Diffusion coefficient of a generalized exclusion process with up to 2 particles a site

Each site of an infinite chain holds 0 to 2 particles. Strings of adjacent sites change at these rates:
10 ⇌ 01: 1 both ways
11 ⇌ 02: 4 both ways
20 ⇌ 11: 4 both ways
21 ⇌ 12: 1 both ways
In equilibrium the sites are independent, and 0, 1, 2 have probabilities 1/7, 2/7, 4/7. Particles are conserved, so there is no gap: if nothing else is conserved, hydrodynamics predicts that a wave of small wave number k relaxes at the rate Dk². Bound the Green–Kubo coefficient D.

Bounds are rounded outwards (lower ones down, upper ones up). Percentages come from the printed bounds, and the one after “at least” is rounded down.

The density is 10/7, and the particle number's variance per site is χ = 26/49. By the Varadhan–Spohn formula, Dχ is the infimum of ΣPc(d + δG)². The sum is over the forward moves, of probability P, rate c and particle displacement d, and δG is the change in any weighted count G of local patterns. G = 0 gives Dχ ≤ (2/49) + (4/49)(4) + (4/49)(4) + (8/49) = 6/7, so D ≤ 21/13.

Upper bounds. Let N count a pattern, with * for any site. Scaling one count optimally removes b²/A, where b = ΣPc·d·δG and A = ΣPc·δG². For G = N(12) − N(21), the flux Pc splits by (d, δG) as (1, −1): 576/2401, (1, 0): 1170/2401, (1, 1): 272/2401, (1, 2): 40/2401. The distinct gains from a pattern of up to 3 sites that contains no 0, alone or less its mirror image:
G | b | A | D ≤
N(12) | −16/343 | 1104/2401 | 1.607
N(112) | −32/2401 | 0.5230 | 1.615
N(122) | −64/2401 | 0.2987 | 1.611
N(12) − N(21) | −32/343 | 144/343 | 1.577
N(112) − N(211) | −64/2401 | 0.2589 | 1.611
N(122) − N(221) | −128/2401 | 0.3884 | 1.602
Together, N(12) − N(21), N(112) − N(211) and N(1*2) − N(2*1) have A = [[7056,3360,784], [3360,4352,3904], [784,3904,10080]]/16807 and b = (−32/343, −64/2401, 0). The weights −A⁻¹b = (0.293, −0.158, 0.0382) remove b·A⁻¹b, and give D ≤ 1.572.

Lower bounds. Take other reversible rates a, of either sign, on the same moves, such that forward minus backward rates in a window equal h(window less its last site) − h(window less its first). Then ΣPa·δG = 0 for every G, and Cauchy–Schwarz gives Dχ ≥ (ΣPad)²/Σ(Pa²/c).
With each rule padded to 2 sites, take a = 3 for 10→01, 5 for 11→02, 5 for 20→11, 2 for 21→12. Then h = 3[1] + 5[2], where brackets test a pattern. So Dχ ≥ (62/49)²/(100/49), and D ≥ 961/650.
With each rule padded to 4 sites, take a = 5 for 0100→0010, 3 for 0101→0011, 5 for 0102→0012, 3 for 1100→1010, 1 for 1101→1011, 3 for 1102→1012, 5 for 2100→2010, 3 for 2101→2011, 5 for 2102→2012, 10 for 0110→0020, 10 for 0111→0021, 9 for 0112→0022, 10 for 1110→1020, 10 for 1111→1021, 9 for 1112→1022, 12 for 2110→2020, 12 for 2111→2021, 11 for 2112→2022, 10 for 0200→0110, 10 for 0201→0111, 12 for 0202→0112, 10 for 1200→1110, 10 for 1201→1111, 12 for 1202→1112, 9 for 2200→2110, 9 for 2201→2111, 11 for 2202→2112, 5 for 0210→0120, 4 for 0211→0121, 4 for 0212→0122, 4 for 1210→1120, 3 for 1211→1121, 3 for 1212→1122, 4 for 2210→2120, 3 for 2211→2121, 3 for 2212→2122. Then h = 5[*1*] − 2[*11] + 10[*2*] − [*22] + 2[1*1] − 2[11*] + 3[112] − 3[121] − 2[2*2] + 3[211] + 3[212] − [22*] + 3[222]. So Dχ ≥ (830/343)²/(7.088), and D ≥ 1.556.

Optimizing over all patterns, or all such rates, within a window:
sites | independent choices of a | D ≥ | D ≤ | seconds
2 | 2 | 1.4786 | 1.5764 | 0.01
3 | 2 | 1.4786 | 1.5718 | 0.01
4 | 8 | 1.558 | 1.5707 | 0.1
5 | 16 | 1.5608 | 1.5705 | 0.9
6 | 54 | 1.5686 | – | 0.6

So 1.5686 ≤ D ≤ 1.5705, a width of 0.12% of the upper bound. The uncorrelated estimate G = 0 is too high by at least 2.8%. With the same rates at other densities (a on 5 sites, G on 4):
density | bound from G = 0 | D ≥ | D ≤
26/103 | 1.459 | 1.435 | 1.438
14/19 | 1.649 | 1.583 | 1.597
78/43 | 1.394 | 1.377 | 1.379
666/343 | 1.182 | 1.178 | 1.179